Contact forces on a line: energy bounds for AABBC with masses 1 : 1 : 2

Particles on a continuous line, at zero total momentum, have H = Σpᵢ²/2mᵢ − Σgᵢⱼ δ(xᵢ − xⱼ), with ħ = 1, masses m_A = 1, m_B = 1 and m_C = 2, and couplings g_AA = 3, g_AB = 1, g_AC = 4, g_BB = 0 and g_BC = 1. Like particles are bosons. Bound the bottom E of the spectrum of AABBC, and test its stability.

Bounds given as decimals are rounded outwards (lower ones down, upper ones up), and decimal values of ε down. Percentages come from the printed numbers.

Pairs. If the kinetic energy is shared out as Σaᵢⱼpᵢⱼ², with pᵢⱼ conjugate to xᵢ − xⱼ, each attractive pair contributes at least −g²/4a. With μ the reduced mass, the naive a = 1/(8μ) drops the pairs' overall motion, and Hall and Post's a = (mᵢ + mⱼ)/(2μΣm) does not. Their optimized version also mixes spectators' momenta into each pᵢⱼ (particles are numbered alphabetically). Percentages are gaps to the best upper bound, relative to its size.
The attractive pairs AA, AB, AC and BC get a = (1/4, 1/4, 3/16, 3/16) and E ≥ −9 + 4 × (−1) + 2 × (−64/3) + 2 × (−4/3) = −175/3 (167%), or a = (1/3, 1/3, 3/8, 3/8) and E ≥ −27/4 + 4 × (−3/4) + 2 × (−32/3) + 2 × (−2/3) = −389/12 (48%). With p₁₂ = (p₁ − p₂)/2, p₁₃ = (p₁ − p₃)/2 + (13/41)p₂ + (23/82)p₄ + (53/164)p₅, p₁₅ = (p₁ − p₅)/2 − (1/6)p₂ − (13/90)(p₃ + p₄) and p₃₅ = (p₃ − p₅)/2 − (119/302)(p₁ + p₂) − (105/302)p₄, the shares can be a = (0.4775, 0.2663, 0.5476, 0.2437), rounded down, and E ≥ −25.13 (15%).

Orderings. Cut space into the orderings of the particles, and split each contact's g into shares y and y′ for the two orderings that meet there. In one ordering, give the particles numbers u that step up by y from left to right. Completing the squares |∂ᵢΨ + 2mᵢuᵢΨ|², with Σmu shifted to 0, absorbs those shares and leaves the energy ε = −2[Σmu² − (Σmu)²/Σm], so E ≥ min ε. One choice is y = g/2. Another is Barta's, 2mᵢuᵢ = −∂ᵢ ln ψ for ψ = exp(−Σκᵢⱼ|xᵢ − xⱼ|) with κ = μg, and then ε is ψ's local energy. Mirror images are counted together.
Here κ = 3/2 (AA), 1/2 (AB), 8/3 (AC), 0 (BB) and 2/3 (BC).
ordering | ε for y = g/2 | 2mu from ψ | its ε
AABBC | −35/4 | −31/6, −13/6, 1/3, 1/3, 20/3 | −323/12
AABCB | −137/12 | −31/6, −13/6, 1/3, 16/3, 5/3 | −97/4
AACBB | −107/4 | −31/6, −13/6, 4, 5/3, 5/3 | −809/36
ABABC | −20/3 | −31/6, −2/3, −7/6, 1/3, 20/3 | −305/12
ABACB | −68/3 | −31/6, −2/3, −7/6, 16/3, 5/3 | −91/4
ABBAC | −53/3 | −31/6, −2/3, −2/3, −1/6, 20/3 | −299/12
ABBCA | −11 | −31/6, −2/3, −2/3, 4/3, 31/6 | −331/12
ABCAB | −20 | −31/6, −2/3, 0, 25/6, 5/3 | −851/36
ABCBA | −5 | −31/6, −2/3, 0, 2/3, 31/6 | −977/36
ACABB | −98/3 | −31/6, −4/3, 19/6, 5/3, 5/3 | −259/12
ACBAB | −44/3 | −31/6, −4/3, 2/3, 25/6, 5/3 | −289/12
BAABC | −50/3 | −5/3, −25/6, −7/6, 1/3, 20/3 | −263/12
BAACB | −38 | −5/3, −25/6, −7/6, 16/3, 5/3 | −77/4
BABAC | −68/3 | −5/3, −25/6, −2/3, −1/6, 20/3 | −257/12
BACAB | −41 | −5/3, −25/6, 0, 25/6, 5/3 | −725/36
BBAAC | −143/4 | −5/3, −5/3, −19/6, −1/6, 20/3 | −227/12
Halving is limited by BACAB, where u = (0, 1/2, 5/2, 9/2, 5) and E ≥ −2[58 − 15²/6] = −41 (87%). Barta's choice is limited by ABBCA, and gives E ≥ −331/12 (26%).

Best shares. Maximizing min ε, with y + y′ ≥ g at each contact, is a convex problem, whose solution is rounded here. The last column compares its multipliers with the orderings' probabilities in the best one-term trial state, each rounded so that they add up to 1.
ordering | y | ε | probability
AABBC | 1.5, 1.119, 0, 1.249 | −21.96 | 0.018 / 0.015
AABCB | 1.5, 1.137, 1.051, −0.249 | −21.95 | 0.056 / 0.053
AACBB | 1.5, 1.993, −0.051, 0 | −21.95 | 0.106 / 0.103
ABABC | 1.908, −0.119, 0.839, 1.281 | −21.95 | 0.021 / 0.019
ABACB | 1.916, −0.137, 1.945, −0.281 | −21.94 | 0.066 / 0.063
ABBAC | 1.87, 0, 0.161, 1.888 | −21.94 | 0.024 / 0.020
ABBCA | 1.868, 0, 0.618, 2.112 | −21.95 | 0.033 / 0.027
ABCAB | 1.915, 0.399, 2.055, −0.929 | −21.94 | 0.078 / 0.076
ABCBA | 1.929, 0.382, 0.382, 1.929 | −21.95 | 0.018 / 0.015
ACABB | 2.093, 2.007, −0.643, 0 | −21.94 | 0.112 / 0.110
ACBAB | 2.104, 0.601, 1.643, −0.868 | −21.94 | 0.071 / 0.068
BAABC | −0.908, 1.5, 0.865, 1.277 | −21.94 | 0.046 / 0.047
BAACB | −0.916, 1.5, 1.951, −0.277 | −21.95 | 0.138 / 0.158
BABAC | −0.87, 1.633, 0.135, 1.896 | −21.96 | 0.051 / 0.050
BACAB | −0.915, 2.049, 2.049, −0.915 | −21.94 | 0.083 / 0.095
BBAAC | 0, −0.633, 1.5, 1.907 | −21.95 | 0.079 / 0.081
So E ≥ −21.96, and with six decimals in y, E ≥ −21.942 (0.28%, 0.1 s).

Upper bounds. The state exp(−Σ c × gap between neighbours) is continuous if each rate c depends only on the two groups that the gap separates, and an ordering then has weight Π1/c, as does its mirror image.
Barta's ψ has c = 31/6 (A|ABBC), 5/3 (B|AABC), 20/3 (C|AABB), 22/3 (AA|BBC), 35/6 (AB|ABC), 13/2 (AC|ABB), 10/3 (BB|AAC) and 7 (BC|AAB), and the weighted mean of its ε gives E ≤ −21.72. Rates (5, 2, 6.8, 7.2, 6, 6.7, 3.7, 7.2) give −21.851, and a sum of six such terms gives −21.881 (13 s).

Result. The same method bounds the fragments, whose energies are the break-up thresholds. For the whole cluster, −21.942 ≤ E ≤ −21.881. The thresholds obey E(AABC) ≥ −19.355, E(AAC) + E(BB) ≥ −16.823, E(ABBC) ≥ −7.761 and E(ABC) + E(AB) ≥ −6.778, and the rest are no lower than the last, so AABBC is stable by at least 2.5.